Which excitation classes a density-matrix bound needs: the cyanate ion (NCO⁻), (6e, 6o)

The model geometry is linear, with these bond lengths in Å: C–O 1.22; C–N 1.19. H is the Coulomb Hamiltonian of 6 electrons in the 6 natural orbitals of a ¹A₁ CASSCF/def2-SVP solution, with 8 inner orbitals (6 a₁, 1 b₁, 1 b₂) kept full. This finite model is defined by its integrals in double precision, and its lower bounds say nothing about the continuum.

Orbitals (C2v labels; main atomic weights):
1 (a₁): σ(C–N); N 2p 55%, C 2p 21%
2 (b₁), 3 (b₂): π(C–N); N 2p 65%, C 2p 30%
4 (b₁), 5 (b₂): π*(C–O, C–N); C 2p 51%, N 2p 34%
6 (a₁): σ*(C–N); C 2s 43%, N 2p 26%

The determinant Φ with occupations |222000⟩ lies at −167.0590 hartree. E is H's lowest singlet eigenvalue, in millihartree (mEh) from there, and −E will be called the correlation energy. If operators are sorted by whether each index is filled or empty in Φ, which classes tighten the lower bound?

Energy bounds are rounded outwards (lower ones down, upper ones up). The gaps and percentages that follow come from the printed numbers.

⟨H⟩ is linear in the one- and two-electron density matrices (the moments), so its minimum under conditions that every state obeys is a lower bound, here certified in interval arithmetic. The minimizing moments are called the optimum. With annihilators a, occupations n = a†a and their total N, ⟨B†B⟩ ≥ 0 for any linear combination B of monomials aa (D), a†a† (Q) or a†a (G). For aaa (T1) or a†aa (T2), the three-electron terms cancel in ⟨B†B + BB†⟩ ≥ 0. The moments are spin-invariant, and obey the sum rules ⟨X(N − 6)⟩ = ⟨XS_z⟩ = 0 for X = 1 or a†a.

Full CI (55 ¹A₁ functions) gives a state Ψ with the leading weights |222000⟩ 0.946, |211110⟩ 0.015, |202200⟩ 0.011, |220020⟩ 0.011, |112101⟩ 0.0064, |121011⟩ 0.0064 and occupations 1.980, 1.954, 1.954, 0.046, 0.046, 0.020. Ψ proves E ≤ −108.219 and is numerically exact, so a lower bound's gap to that is its own slack. DQG gives E ≥ −111.69 in 0.08 s, a gap of 3.471 mEh, or 3.2% of the correlation energy.

Write o for an annihilator on the filled orbitals 1, 2 and 3, and v for one on the empty 4, 5 and 6. The column Φ has ⟨B†B⟩, or ⟨B†B + BB†⟩, in Φ for a monomial B on distinct spin orbitals. Moments are uncertified. Barring one class of monomials from the B of DQG gives:
class | monomials | Φ | E ≥ without it | factor on the gap
oo (D) | C(6,2) = 15 | 1 | −115.32 | ×2.05
ov (D) | 6×6 = 36 | 0 | −111.72 | ×1.01
vv (D) | C(6,2) = 15 | 0 | −115.32 | ×2.05
o†o† (Q) | C(6,2) = 15 | 0 | −114.80 | ×1.90
o†v† (Q) | 6×6 = 36 | 0 | −111.90 | ×1.06
v†v† (Q) | C(6,2) = 15 | 1 | −114.80 | ×1.90
o†o (G) | 6×6 = 36 | 0 | −118.48 | ×2.96
o†v (G) | 6×6 = 36 | 0 | −619 | ×147
v†o (G) | 6×6 = 36 | 1 | −619 | ×147
v†v (G) | 6×6 = 36 | 0 | −118.52 | ×2.97

Without oo, the optimum violates D, for example on orbitals 2 [π(C–N)] and 4 [π*(C–O, C–N)]. Take B₁ = a₂↓a₂↑ and B₂ = a₄↓a₄↑.
rounded mean of | Ψ | optimum
B₁†B₁ = n₂↑n₂↓ | 0.966 | 0.966
B₂†B₂ = n₄↑n₄↓ | 0.012 | 0.011
B₁†B₂ = a†₂↑a†₂↓a₄↓a₄↑ | −0.105 | −0.118
In the last column the cross term's size exceeds the Cauchy–Schwarz limit √(0.966×0.011) = 0.103. For B = B₁ + 7B₂, ⟨B†B⟩ = 0.966 + 49×0.011 − 14×0.118 = −0.147, against 0.084 in Ψ.

Without v†v†, the optimum violates Q, for example on orbitals 2 [π(C–N)] and 4 [π*(C–O, C–N)]. Take B₁ = a†₄↑a†₄↓ and B₂ = a†₂↑a†₂↓.
rounded mean of | Ψ | optimum
B₁†B₁ = (1−n₄↑)(1−n₄↓) = 1 − n₄↑ − n₄↓ + n₄↑n₄↓ | 0.9662 | 0.9665
B₂†B₂ = (1−n₂↑)(1−n₂↓) = 1 − n₂↑ − n₂↓ + n₂↑n₂↓ | 0.0120 | 0.0110
B₁†B₂ = a₄↓a₄↑a†₂↑a†₂↓ = a†₂↑a†₂↓a₄↓a₄↑ | −0.1045 | −0.1165
In the last column the cross term's size exceeds the Cauchy–Schwarz limit √(0.9665×0.0110) = 0.1031. For B = B₁ + 7B₂, ⟨B†B⟩ = 0.9665 + 49×0.0110 − 14×0.1165 = −0.1255, against 0.0912 in Ψ.

Without o†v, the optimum violates G, for example on orbitals 1 [σ(C–N)], 2, 3 [π(C–N)], 4, 5 [π*(C–O, C–N)] and 6 [σ*(C–N)]. Take B₁ = a†₅↑a₃↑, B₂ = a†₂↑a₄↑ and B₃ = a†₁↑a₆↑.
rounded mean of | Ψ | optimum
B₁†B₁ = n₃↑(1−n₅↑) = n₃↑ − n₃↑n₅↑ | 0.976 | 0.898
B₂†B₂ = (1−n₂↑)n₄↑ = n₄↑ − n₂↑n₄↑ | 0.022 | 0.102
B₃†B₃ = (1−n₁↑)n₆↑ = n₆↑ − n₁↑n₆↑ | 0.009 | 0.102
B₁†B₂ = a†₃↑a₅↑a†₂↑a₄↑ = a†₂↑a†₃↑a₅↑a₄↑ | 0.049 | 0.302
B₁†B₃ = a†₃↑a₅↑a†₁↑a₆↑ = −a†₁↑a†₃↑a₆↑a₅↑ | 0.028 | 0.302
B₂†B₃ = a†₄↑a₂↑a†₁↑a₆↑ = −a†₁↑a†₄↑a₆↑a₂↑ | 0.012 | 0.000
For B = B₁ − 2B₂ − 2B₃, the last column gives ⟨B†B⟩ = 0.898 + 4×0.102 + 4×0.102 − 4×0.302 − 4×0.302 + 8×0.000 = −0.702, against 0.888 in Ψ.

Now add one three-index class to DQG. An eigenvalue is the least value of a condition's mean square over B with coefficients of norm 1, here at the DQG optimum (– if above −10⁻⁵).
class | monomials | Φ | eigenvalue | E ≥ | gap closed
ooo (T1) | C(6,3) = 20 | 1 | – | −111.69 | 0%
oov (T1) | C(6,2)×6 = 90 | 0 | −0.0018 | −110.92 | 22%
ovv (T1) | 6×C(6,2) = 90 | 0 | −0.0018 | −111.05 | 18%
vvv (T1) | C(6,3) = 20 | 1 | – | −111.69 | 0%
o†oo (T2) | 6×C(6,2) = 90 | 0 | – | −111.69 | 0%
o†ov (T2) | 6×6×6 = 216 | 0 | −0.00095 | −110.95 | 21%
o†vv (T2) | 6×C(6,2) = 90 | 1 | – | −111.69 | 0%
v†oo (T2) | 6×C(6,2) = 90 | 1 | – | −111.69 | 0%
v†ov (T2) | 6×6×6 = 216 | 0 | −0.0010 | −110.89 | 23%
v†vv (T2) | 6×C(6,2) = 90 | 0 | – | −111.69 | 0%

Within v†ov, the DQG optimum violates T2, for example on orbitals 1 [σ(C–N)], 2 [π(C–N)], 4 [π*(C–O, C–N)] and 6 [σ*(C–N)]. Take B₁ = a†₆↓a₆↑a₂↑ and B₂ = a†₄↓a₆↑a₁↑ (braces are anticommutators).
rounded mean of | Ψ | DQG
{B₁†, B₁} = n₂↑n₆↑(1−n₆↓) + (1−n₂↑)(1−n₆↑)n₆↓ = n₆↓ + n₂↑n₆↑ − n₂↑n₆↓ − n₆↑n₆↓ | 0.0078 | 0.0079
{B₂†, B₂} = n₁↑(1−n₄↓)n₆↑ + (1−n₁↑)n₄↓(1−n₆↑) | 0.0010 | 0.0004
{B₁†, B₂} = −[n₆↑ + (1−n₆↑)]a†₂↑a†₄↓a₆↓a₁↑ = −a†₂↑a†₄↓a₆↓a₁↑ | 0.0013 | 0.0026
In the last column the cross term's size exceeds the Cauchy–Schwarz limit √(0.0079×0.0004) = 0.0018. For B = B₁ − 3B₂, ⟨B†B + BB†⟩ = 0.0079 + 9×0.0004 − 6×0.0026 = −0.0041, against 0.0090 in Ψ. Alone, this 2×2 block gives E ≥ −111.67, closing 0.6% of the gap.

Two classes in the same B also bring their cross terms. The best six of the 21 pairs within T1 or T2:
pair | their separate shares | E ≥ | gap closed
o†ov with v†vv | 21% and 0% | −110.44 | 36%
o†oo with v†ov | 0% and 23% | −110.44 | 36%
o†vv with v†ov | 0% and 23% | −110.66 | 30%
o†ov with v†ov | 21% and 23% | −110.78 | 26%
oov with vvv | 22% and 0% | −110.80 | 26%
o†ov with v†oo | 21% and 0% | −110.81 | 25%

Across o†ov and v†vv, the DQG optimum violates T2, for example on orbitals 1 [σ(C–N)], 2, 3 [π(C–N)], 4, 5 [π*(C–O, C–N)] and 6 [σ*(C–N)]. Take B₁ = a†₄↓a₅↓a₅↑, B₂ = a†₄↓a₆↓a₆↑, B₃ = a†₂↓a₅↓a₃↑ and B₄ = a†₂↓a₆↓a₁↑, with {B₁†, B₄} = {B₂†, B₃} = 0.
rounded mean of | Ψ | DQG
{B₁†, B₁} = (1−n₄↓)n₅↑n₅↓ + n₄↓(1−n₅↑)(1−n₅↓) = n₄↓ − n₄↓n₅↑ − n₄↓n₅↓ + n₅↑n₅↓ | 0.0254 | 0.0269
{B₂†, B₂} = (1−n₄↓)n₆↑n₆↓ + n₄↓(1−n₆↑)(1−n₆↓) | 0.0220 | 0.0228
{B₃†, B₃} = (1−n₂↓)n₃↑n₅↓ + n₂↓(1−n₃↑)(1−n₅↓) | 0.0080 | 0.0068
{B₄†, B₄} = n₁↑(1−n₂↓)n₆↓ + (1−n₁↑)n₂↓(1−n₆↓) | 0.0051 | 0.0045
{B₁†, B₂} = [(1−n₄↓) + n₄↓]a†₅↑a†₅↓a₆↓a₆↑ = a†₅↑a†₅↓a₆↓a₆↑ | 0.0024 | 0.0039
{B₁†, B₃} = [n₅↓ + (1−n₅↓)]a†₂↓a†₅↑a₄↓a₃↑ = a†₂↓a†₅↑a₄↓a₃↑ | 0.0124 | 0.0124
{B₂†, B₄} = [n₆↓ + (1−n₆↓)]a†₂↓a†₆↑a₄↓a₁↑ = a†₂↓a†₆↑a₄↓a₁↑ | −0.0084 | −0.0093
{B₃†, B₄} = [(1−n₂↓) + n₂↓]a†₃↑a†₅↓a₆↓a₁↑ = a†₃↑a†₅↓a₆↓a₁↑ | 0.0013 | 0.0026
For B = B₁ + B₂ − 3B₃ + 3B₄, the last column gives ⟨B†B + BB†⟩ = 0.0269 + 0.0228 + 9×0.0068 + 9×0.0045 + 2×0.0039 − 6×0.0124 − 6×0.0093 − 18×0.0026 = −0.0178, against 0.0219 in Ψ. Alone, this 4×4 block gives E ≥ −111.64, closing 1.4% of the gap.

Across o†oo and v†ov, the DQG optimum violates T2, for example on orbitals 1 [σ(C–N)], 2, 3 [π(C–N)], 4, 5 [π*(C–O, C–N)] and 6 [σ*(C–N)]. Take B₁ = a†₂↓a₃↓a₃↑, B₂ = a†₂↓a₁↓a₁↑, B₃ = a†₄↓a₅↑a₃↓ and B₄ = a†₄↓a₆↑a₁↓, with {B₁†, B₄} = {B₂†, B₃} = 0.
rounded mean of | Ψ | DQG
{B₁†, B₁} = (1−n₂↓)n₃↑n₃↓ + n₂↓(1−n₃↑)(1−n₃↓) = n₂↓ − n₂↓n₃↑ − n₂↓n₃↓ + n₃↑n₃↓ | 0.0255 | 0.0272
{B₂†, B₂} = n₁↑n₁↓(1−n₂↓) + (1−n₁↑)(1−n₁↓)n₂↓ | 0.0219 | 0.0224
{B₃†, B₃} = n₃↓(1−n₄↓)n₅↑ + (1−n₃↓)n₄↓(1−n₅↑) | 0.0080 | 0.0068
{B₄†, B₄} = n₁↓(1−n₄↓)n₆↑ + (1−n₁↓)n₄↓(1−n₆↑) | 0.0052 | 0.0046
{B₁†, B₂} = [(1−n₂↓) + n₂↓]a†₃↑a†₃↓a₁↓a₁↑ = a†₃↑a†₃↓a₁↓a₁↑ | 0.0023 | 0.0036
{B₁†, B₃} = −[n₃↓ + (1−n₃↓)]a†₃↑a†₄↓a₅↑a₂↓ = −a†₃↑a†₄↓a₅↑a₂↓ | −0.0124 | −0.0124
{B₂†, B₄} = −[n₁↓ + (1−n₁↓)]a†₁↑a†₄↓a₆↑a₂↓ = −a†₁↑a†₄↓a₆↑a₂↓ | 0.0084 | 0.0093
{B₃†, B₄} = [(1−n₄↓) + n₄↓]a†₃↓a†₅↑a₆↑a₁↓ = a†₃↓a†₅↑a₆↑a₁↓ | 0.0013 | 0.0026
For B = B₁ + B₂ + 3B₃ − 3B₄, the last column gives ⟨B†B + BB†⟩ = 0.0272 + 0.0224 + 9×0.0068 + 9×0.0046 + 2×0.0036 − 6×0.0124 − 6×0.0093 − 18×0.0026 = −0.0176, against 0.0226 in Ψ. Alone, this 4×4 block gives E ≥ −111.63, closing 1.7% of the gap.

From the best pair, classes are added according to the eigenvalue that they expose at the last optimum.
added | eigenvalue | spin-adapted operators | E ≥ | gap over −E | DQG gap closed | seconds
o†ov, v†vv | −0.0025 | 117 | −110.44 | 2.1% | 36% | 0.1
v†oo | −0.00057 | 153 | −109.489 | 1.2% | 63% | 0.1
v†ov | −0.00080 | 234 | −108.936 | 0.66% | 79% | 0.2
o†oo | −0.00021 | 270 | −108.842 | 0.58% | 82% | 0.2
o†vv | −0.00006 | 306 | −108.748 | 0.49% | 85% | 0.2
ooo, oov, ovv, vvv | not calculated | 396 | −108.748 | 0.49% | 85% | 0.3

With 30% of the operators, o†ov and v†vv bring 42% of what all of T1 and T2 bring.